Temple and Schur bounds for Cr₄ as a cubane

All 4 sites are Cr³⁺ (s = 3/2). H = Σ J Sᵢ·Sⱼ over 6 bonds (model values, cm⁻¹):
J = 10 on 3–4
J = 8 on 1–2, 1–3, 1–4
J = 7 on 2–3
J = 6 on 2–4
Bound E(S), the lowest energy of total spin S, and find the ground state's spin.

Bounds are rounded outwards (lower ones down, upper ones up), and the terms of Schur's sum are rounded up. Errors and differences come from the printed numbers.

With S(…) summing spins, H is H₀ = 10 S₃·S₄ + 6 S₂·S(3,4) + 8 S₁·S(2,3,4) plus V = S₂·S₃. If S(3,4) and S(2,3,4) have spins a and b, H₀ has Kambe's levels ε = 2 a(a+1) − b(b+1) + 4 S(S+1) − 63.75. Also S₂·S₃ ≥ −(3/2)×(3/2 + 1) = −3.75.

By Weyl, a sector's nth level is at least its nth ε − 3.75; ρ is this bound for n = 2. Its first Kambe state has ⟨H⟩ = η ≥ E, where each bond of V adds J × projection factors × the dot product of the groups it joins. V's squared elements w to other states follow from 6j symbols, and only nonzero ones are listed. Temple gives E ≥ η − Σw/(ρ − η) if η < ρ. The Schur complement gives E ≥ L if L < ρ and Σ w/(ε − 3.75 − L) ≤ η − L.

S = 0, 4 multiplets: (a, b) = (0, 3/2) at ε = −67.5, (1, 3/2) at −63.5, (2, 3/2) at −55.5, (3, 3/2) at −43.5.
  η = −67.5 + 0 = −67.5, and ρ = −67.25.
  To (1, 3/2) at −63.5: w = 75/16 = 4.6875
  Temple: E ≥ −67.5 − 4.6875/0.25 ≥ −86.25, worse than Weyl's −71.25.
  Schur: L = −69.55 works, as 4.6875/2.3 ≤ 2.0381 ≤ 2.05.

S = 1, 9 multiplets: (a, b) = (1, 5/2) at ε = −60.5, (0, 3/2) at −59.5, (1, 3/2) at −55.5, (1, 1/2) at −52.5, …
  η = −60.5 + 1×(1/2)×(3/2) = −59.75, and ρ = −63.25.
  To (2, 5/2) at −52.5: w = 63/20 = 3.15
  Temple fails, as η ≥ ρ.
  Schur: L = −63.26 works, as 3.15/7.01 ≤ 0.45 ≤ 3.51. Only L < ρ stops L from rising, although V doesn't couple the first state to the second.

Diagonalization certifies −68.57372 ≤ E(0) ≤ −68.57371. Errors from that upper end, relative to η − E ≈ −67.5 + 68.57371 = 1.07371, with Schur and Ritz keeping the lowest Kambe states exactly:
  Weyl: ≥ −71.25 (249%)
  Temple: ≥ −86.25 (1646%)
  1 state: ≥ −69.55 (91%), ≤ −67.5 (100%)
  2 states: ≥ −68.5835 (0.91%), ≤ −68.533 (3.8%)
  3 states: ≥ −68.57372 (<0.01%), ≤ −68.57358 (0.012%)
Second-order perturbation theory, −67.5 − 4.6875/4 ≈ −68.672, is too low by 9.2% of η − E.

For other spins Weyl gives E(2) ≥ −48.25 from (1, 5/2), E(3) ≥ −24.25 from (1, 5/2), E(4) ≥ 7.75 from (1, 5/2), and no less for the rest. So S = 0 is lowest, by between −63.26 + 68.57371 = 5.31371 and −59.75 + 68.57372 = 8.82372 cm⁻¹.